The best shape of cluster for the infinite-U Hubbard model on the ruby lattice at n = 1/2

Spin-½ electrons move on an infinite two-dimensional lattice with sites A, B, C, D, E and F in each cell, and the operators c are projected so that no site is doubly occupied. Each cell's bonds, with the far end's cell offset in brackets, are of two types:
  α: A–B, A–F, B–C, C–D, D–E, E–F
  β: A–C(1,0), F–D(1,0), A–E(0,1), B–D(0,1), E–C(1,−1), F–B(1,−1)
Each site has four bonds.

  H = −Σ_bonds t T_ij,

with T_ij = Σ_σ (c†_iσ c_jσ + h.c.) and n_i = n_i↑ + n_i↓. Here t = 1. There are n = 1/2 electrons per site, or 3 per cell, and e is the ground-state energy per site.

Which of these clusters of six sites gives the highest lower bound on e? Sites are named by position, so B10 is site B of cell (1,0).
  (a) A00 B00 C00 A01 E01 F01
  (b) A00 B00 C00 D00 C10 D10
  (c) A00 B00 C00 D00 F00 D01
  (d) A01 B01 F01 D02 B10 C11
  (e) A00 B00 F00 D01 B10 C10
  (f) A00 B00 F00 E01 F01 C10
  (g) A00 B00 D01 E01 B10 C10
  (h) A00 B00 F00 D01 E01 C10
  (i) A01 F01 E02 B10 C11 D11

Bounds are rounded outwards (lower ones down, upper ones up). Gaps come from the printed numbers.

Averaging a ground state over the lattice's symmetries keeps its energy and gives equivalent terms equal means. All sites are equivalent. So if a cluster operator h has the same total coefficient, for each type of term, as one cell of H − μ Σ n_i, then 6e − 3μ = ⟨h⟩, which is at least the lowest level λ of h over all sectors of particle number and Sᶻ. Each bound has its own best μ, and a cluster's means refer to a mixture of the lowest states of h with the right density. A cell has six α bonds and six β bonds, so with the sites numbered as listed, equal weights are:
cluster | bonds | shape | weight of a bond (α, β) | of a site
(a) | α 12 23 46 56, β 15 | path | 3/2, 6 | 1
(b) | α 12 23 34 56, β 15 | path | 3/2, 6 | 1
(c) | α 12 15 23 34, β 26 | tree | 3/2, 6 | 1
(d) | α 12 13, β 16 24 35 | tree | 3, 2 | 1
(e) | α 12 13 56, β 16 24 | tree | 2, 3 | 1
(f) | α 12 13 45, β 14 16 46 | triangle, three dangling sites | 2, 2 | 1
(g) | α 12 34 56, β 14 16 23 46 | triangle, 4-ring, one dangling site | 2, 3/2 | 1
(h) | α 12 13 45, β 15 16 24 56 | triangle, 4-ring, one dangling site | 2, 3/2 | 1
(i) | α 12 56, β 13 15 24 26 35 46 | two triangles, 4-ring | 3, 1 | 1

Upper bounds come from trial states. Uncorrelated sites, filled at random, have energy 0. A Fermi sea with one fixed spin direction on each site (a net spin of 0.25 per site) gives e ≤ −0.8266. Separate strips holding 11/12 of the bonds, in matrix-product states of bond dimension 120, give e ≤ −0.8941. A gap is the distance from a lower bound to −0.8941, relative to the energy 0.8941 gained over the uncorrelated sites.

Each bound is at its best μ. N lists the particle numbers in one optimal mixture, with uncertified probabilities.
cluster | equal weights | optimized weights | gap | N | seconds
(a) | −1.5514 | −1.3661 | 53% | 3 | <0.1
(b) | −1.4536 | −1.3661 | 53% | 2 (0.13), 3 (0.74), 4 (0.13) | 0.3
(c) | −1.5504 | −1.3360 | 49% | 3 | 0.1
(d) | −1.3163 | −1.2876 | 44% | 3 | <0.1
(e) | −1.3909 | −1.2888 | 44% | 3 | 0.2
(f) | −1.2053 | −1.1657 | 30% | 3 | 0.1
(g) | −1.2717 | −1.2482 | 40% | 3 | 0.1
(h) | −1.1816 | −1.1342 | 27% | 3 | 0.2
(i) | −1.2386 | −1.2318 | 38% | 3 | <0.1

Cluster (h) is best either way. More bonds do not settle it: (i) has 8, against 7 in (h). Reweighting helps (c) most, by 0.2144.

The weights of (b), at μ = 0, round to
  h = −3 T_12 − 0.8 T_23 − 2.2 T_56 − 6 T_15.
With 0, 1, 2, … electrons the lowest levels are about 0.00, −7.00, −8.196, −8.196, −8.196, −7.00, 0.00. The proved minimum gives e ≥ −8.1962/6 ≥ −1.3661.

The weights of (f), at μ = 0.41, round to
  h = −5.48(T_12 + T_13)/2 − 0.52 T_45 − 3.14 T_14 − 2.34 T_16 − 0.52 T_46 − 0.51 n_1 − 1.01(n_2 + n_3)/2 − 0.3 n_4 + 0.12 n_5 − 0.76 n_6.
The levels are about 0.00, −6.15, −8.11, −8.224, −8.186, −7.62, −2.46. The proved minimum gives e ≥ [−8.2240 + 0.41 × 3]/6 ≥ −1.1657.

For (h), at μ = 0.22, h is the sum over rows of the coefficient times the average of the operators.
operators | equal share | mean at equal shares (uncertified) | optimized coefficient, rounded
T_ij on α bonds, total −6:
  T_12 | 1/3 | 0.53 | −2.45
  T_13 | 1/3 | 0.66 | −2.2
  T_45 | 1/3 | 0.62 | −1.35
T_ij on β bonds, total −6:
  T_15 | 1/4 | 0.43 | −2.75
  T_16 | 1/4 | 0.51 | −1.67
  T_24 | 1/4 | 0.69 | −0.57
  T_56 | 1/4 | 0.68 | −1.01
n_i, total −1.32:
  n_1 | 1/6 | 0.48 | −0.33
  n_2 | 1/6 | 0.45 | −0.37
  n_3 | 1/6 | 0.74 | 0.12
  n_4 | 1/6 | 0.47 | 0.21
  n_5 | 1/6 | 0.47 | −0.41
  n_6 | 1/6 | 0.39 | −0.54
The levels are about 0.00, −5.33, −7.431, −7.465, −7.28, −5.98, −1.32. The proved minimum gives e ≥ [−7.4650 + 0.22 × 3]/6 ≥ −1.1342. Equal weights let ⟨n_3⟩ exceed ⟨n_6⟩ by 0.35, and the optimum brings both to about 0.50.

The gap 0.2401 of (h) splits among the terms of H by the difference of their uncertified means:
term | coefficient per site | mean in the bound | in the best trial state | part of the gap
T_ij on α bonds | −1 | 0.5818 | 0.3375 | 0.244
T_ij on β bonds | −1 | 0.5524 | 0.5567 | −0.004

Two shapes can share H, each adding its own λ. Pairing (h) with (a), (b), (c), (d), (e), (f), (g) or (i) gains nothing at this precision.

Result: −1.1342 ≤ e ≤ −0.8941, a gap of 27%. The lower bound comes from cluster (h), as worked above. The best mean-field energy found, −0.8266, is too high by 0.0675 to 0.3076.